Ising triangular-lattice fragment of four spins with a staggered mode

With Pauli matrices X, Y, Z, and no cut-off on the quanta, whose energy is the unit,
H = h + a†a + gV(a + a†), g = 0.5,
h = 0.5(X₁ + X₂ + X₃ + X₄) + Z₁Z₂ + Z₂Z₃ + Z₂Z₄ + Z₃Z₄,
V = Z₁ − Z₂ + Z₃ + Z₄.
Enclose the lowest energy E.

Bounds are rounded outwards (lower ones down, upper ones up). Gaps come from the printed numbers.

h has the lowest level −3.099. With |A|² = A†A, dropping |a + gV|² leaves h − 0.25V² ≥ −6.254, where
V² = 4 − 2(Z₁Z₂ − Z₁Z₃ − Z₁Z₄ + Z₂Z₃ + Z₂Z₄ − Z₃Z₄).
The bound ignores the commutators
C = [h, V] = −i(Y₁ − Y₂ + Y₃ + Y₄),
D = [V, C] = −2(X₁ + X₂ + X₃ + X₄),
C†C = 4 − 2(Y₁Y₂ − Y₁Y₃ − Y₁Y₄ + Y₂Y₃ + Y₂Y₄ − Y₃Y₄).

Eigenstates have ⟨[H, Va]⟩ = ⟨(C − V)a − gV²⟩ = 0. Adding cg times this and its adjoint turns the square into |a + g(1 − c)V − gcC|², and leaves h − g²[(1 + c²)V² − c(1 − c)D + c²C†C]. Its lowest level, a lower bound on E for any c, is at least −6.246 at c = 0.02, −6.243 at 0.03, −6.242 at 0.05, −6.256 at 0.1 and −6.298 at 0.15 (near the best of eleven values tried, 10 ms in all). For c = 0.05 the operator is
h − 0.250625V² + 0.011875D − 0.000625C†C = −1.005 + 0.47625(X₁ + X₂ + X₃ + X₄) + 0.00125(Y₁Y₂ − Y₁Y₃ − Y₁Y₄ + Y₂Y₃ + Y₂Y₄ − Y₃Y₄) + 1.50125(Z₁Z₂ + Z₂Z₃ + Z₂Z₄) − 0.50125(Z₁Z₃ + Z₁Z₄) + 0.49875Z₃Z₄.

The adiabatic bound works with the coordinate q = (a + a†)/2 instead. The zero-point energy of an oscillator of frequency κ gives a†a ≥ (1 − κ²)q² − (1 − κ)/2, and what is left can be minimized at each q. The lowest level of h + qV is concave in q, so it lies above its chords, and its slope is at most 4 in size. At q = 0, ±0.4, …, ±2.4 it is at least −3.099, −4.174, −5.583, −7.085, −8.627, −10.19, −11.763. With κ = 0.05 the worst piece is −2.375 − 3.9075q + 0.9975q² − 0.475, at q ≈ 1.959, so E ≥ −6.677. A finer and wider grid gives −6.676 at κ = 0.05, and a coherent state at q = 2 gives E ≤ −6.189.

Ritz gives −4.113 with 1 quantum, −4.825 with 2, −5.641 with 4, −6.147 with 8 and −6.1990170 with 16. From below, E ≥ x if every 16×16 pivot Fₙ = h + n − x − (n + 1)g²VFₙ₊₁⁻¹V is positive, where a completed square shows Fₙ ≥ n/2 for large n. With that and Ritz at 34 quanta, E is in [−6.1990249, −6.1990248] (70 ms). Relative to the shift from h's level (≈ 3.10) the gaps are 1.8% (square), 1.4% (commutator) and 15% (adiabatic).

uncertified means | h | V² | D | C†C
lowest level at c = 0 | −2.47 | 15.12 | 2.10 | 3.20
at c = 0.05 | −2.45 | 15.21 | 1.98 | 3.28
Ritz state, with ⟨a†a⟩ ≈ 3.8 | −2.36 | 15.45 | 1.58 | 3.99

As g varies, with the lower bounds on the left:
g | square | commutator (c) | adiabatic (κ) | E | coherent state
0.125 | −3.225 | −3.218 (0.15) | −3.367 (0.65) | [−3.197, −3.196] | −3.115
0.25 | −3.680 | −3.661 (0.15) | −3.955 (0.3) | [−3.594, −3.593] | −3.534
0.375 | −4.659 | −4.642 (0.1) | −5.026 (0.1) | [−4.576, −4.575] | −4.554
0.5 | −6.254 | −6.242 (0.05) | −6.676 (0.05) | [−6.200, −6.199] | −6.189
0.75 | −11.125 | −11.118 (0.02) | −11.593 (0.05) | [−11.097, −11.096] | −11.094
1 | −18.074 | −18.071 (0.01) | −18.557 (0) | [−18.058, −18.057] | −18.056